Building the Kantorovich potential of six atoms on 11 sites of a kagome lattice

A finite lattice model has six atoms, at most one per site. Along two unit vectors at 60°, the sites are A (3,0), B (4,0), C (2,1), D (4,1), E (0,2), F (1,2), G (2,2), H (3,2), J (0,3), K (2,3), L (1,4):

      A B
     C   D
  E F G H
   J   K
      L

The soft-core pair energy 100/(1 + r⁶/8) is rounded to w = 89, 23, 11, 2, 1, 0, 0 at squared distances r² = 1, 3, 4, 7, 9, 12, 13. The mean occupations are ρ = A 0.4, B 0.6, C 0.4, D 0.8, E 0.2, F 0.4, G 0.6, H 0.8, J 0.4, K 0.6, L 0.8. A plan is a mixture of configurations (lists of occupied sites) with these means, and V is the least mean repulsion of any plan. No quantum state with these occupations has less.

The pair energies are
   B  C  D  E  F  G  H  J  K  L
A 89 89 23  2 11 23 11  1  2  0
B    23 89  0  2 11 23  0  2  0
C       11 23 89 89 23 11 11  2
D           0  2 23 89  0 11  1
E             89 11  1 89  2  2
F                89 11 89 23 11
G                   89 23 89 23
H                       2 89 11
J                         11 23
K                            89

Given any potential u on the sites, call a configuration's repulsion minus its sum of u its net energy. If c is the lowest of the 462 net energies, averaging gives V ≥ c + Σ u_i ρ_i. Start from the Hartree potential Σ_{j≠i} w_ij ρ_j, rounded: u = A 136, B 143, C 183, D 160, E 91, F 181, G 260, H 220, J 99, K 225, L 92. The lowest is BCDEGK, with c = 395 − 143 − 183 − 160 − 91 − 260 − 225 = −667, so V ≥ −667 + 1012.2 = 345.2.

If every lowest configuration has at most k atoms in a set S, but ρ(S) > k, raising u on S by δ gains δ(ρ(S) − k), until a fuller configuration ties. Each step scans many sets for an S with a large gain. It lists the configurations that are lowest, then one that ties with them soonest and its present net energy.
1. S = BDFGHKL has ρ = 4.6 but gets 4 from BCDEGK. BCFHKL has 5 there, at 409 − 143 − 183 − 181 − 220 − 225 − 92 = −635, so δ = 32. Now u = (136, 175, 183, 192, 91, 213, 292, 252, 99, 257, 124), c = −795, V ≥ 364.4.
2. S = BDHJL has ρ = 3.4 but gets at most 3 from BCDEGK, BCFHKL. BDFGHL has 4 there, at 474 − 175 − 192 − 213 − 292 − 252 − 124 = −774, so δ = 21. Now u = (136, 196, 183, 213, 91, 213, 292, 273, 120, 257, 145), c = −858, V ≥ 372.8.
3. S = DEJL has ρ = 2.2 but gets at most 2 from BCFHKL, BDFGHL. ADEGHL has 3 there, at 309 − 136 − 213 − 91 − 292 − 273 − 145 = −841, so δ = 17. Now u = (136, 196, 183, 230, 108, 213, 292, 273, 137, 257, 162), c = −892, V ≥ 376.2.
4. S = HK has ρ = 1.4 but gets 1 from ADEGHL, BDEGKL, BDFGHL. BCHJKL has 2 there, at 320 − 196 − 183 − 273 − 137 − 257 − 162 = −888, so δ = 4. Now u = (136, 196, 183, 230, 108, 213, 292, 277, 137, 261, 162), c = −896, V ≥ 377.8.
5. S = ACDFJ has ρ = 2.4 but gets at most 2 from ADEGHL, BCHJKL, BDEGKL, BDFGHL. ADFHKL has 3 there, at 384 − 136 − 230 − 213 − 277 − 261 − 162 = −895, so δ = 1. Now u = (137, 196, 184, 231, 108, 214, 292, 277, 138, 261, 162), c = −898, V ≥ 378.2.

The lowest configurations can now be mixed into ρ, and such a plan attains the bound:
probability | configuration | repulsion | sum of u
0.2 | ADEGHL | 309 | 1207
0.2 | ADFHKL | 384 | 1282
0.2 | BCDGJK | 404 | 1302
0.2 | BCHJKL | 320 | 1218
0.2 | BDFGHL | 474 | 1372
Hence V = 0.2·309 + 0.2·384 + 0.2·404 + 0.2·320 + 0.2·474 = 378.2, which is 127.6 below the mean field, Σ_{i<j} w_ij ρ_i ρ_j = 505.8. Relative to that 127.6, the gap was 26% initially, 11% after step 1, 1.6% after step 3 and 0.31% after step 4.

Other starting points would have given:
trial potential | u, rounded | lowest | V ≥ | gap
zero | 0, 0, 0, 0, 0, 0, 0, 0, 0, 0, 0 | BCEHJL | 233 | 114%
the Fermi–Amaldi potential, 5/6 of Σ_{j≠i} w_ij ρ_j | 114, 119, 152, 134, 76, 151, 217, 183, 82, 188, 76 | ADEGKL | 339.6 | 30%
the potential of ρ less the one unit of charge nearest the site (its own first) | 83, 107, 129, 142, 20, 128, 224, 202, 45, 189, 74 | ADEGHL, ADFGHL | 368.4 | 7.7%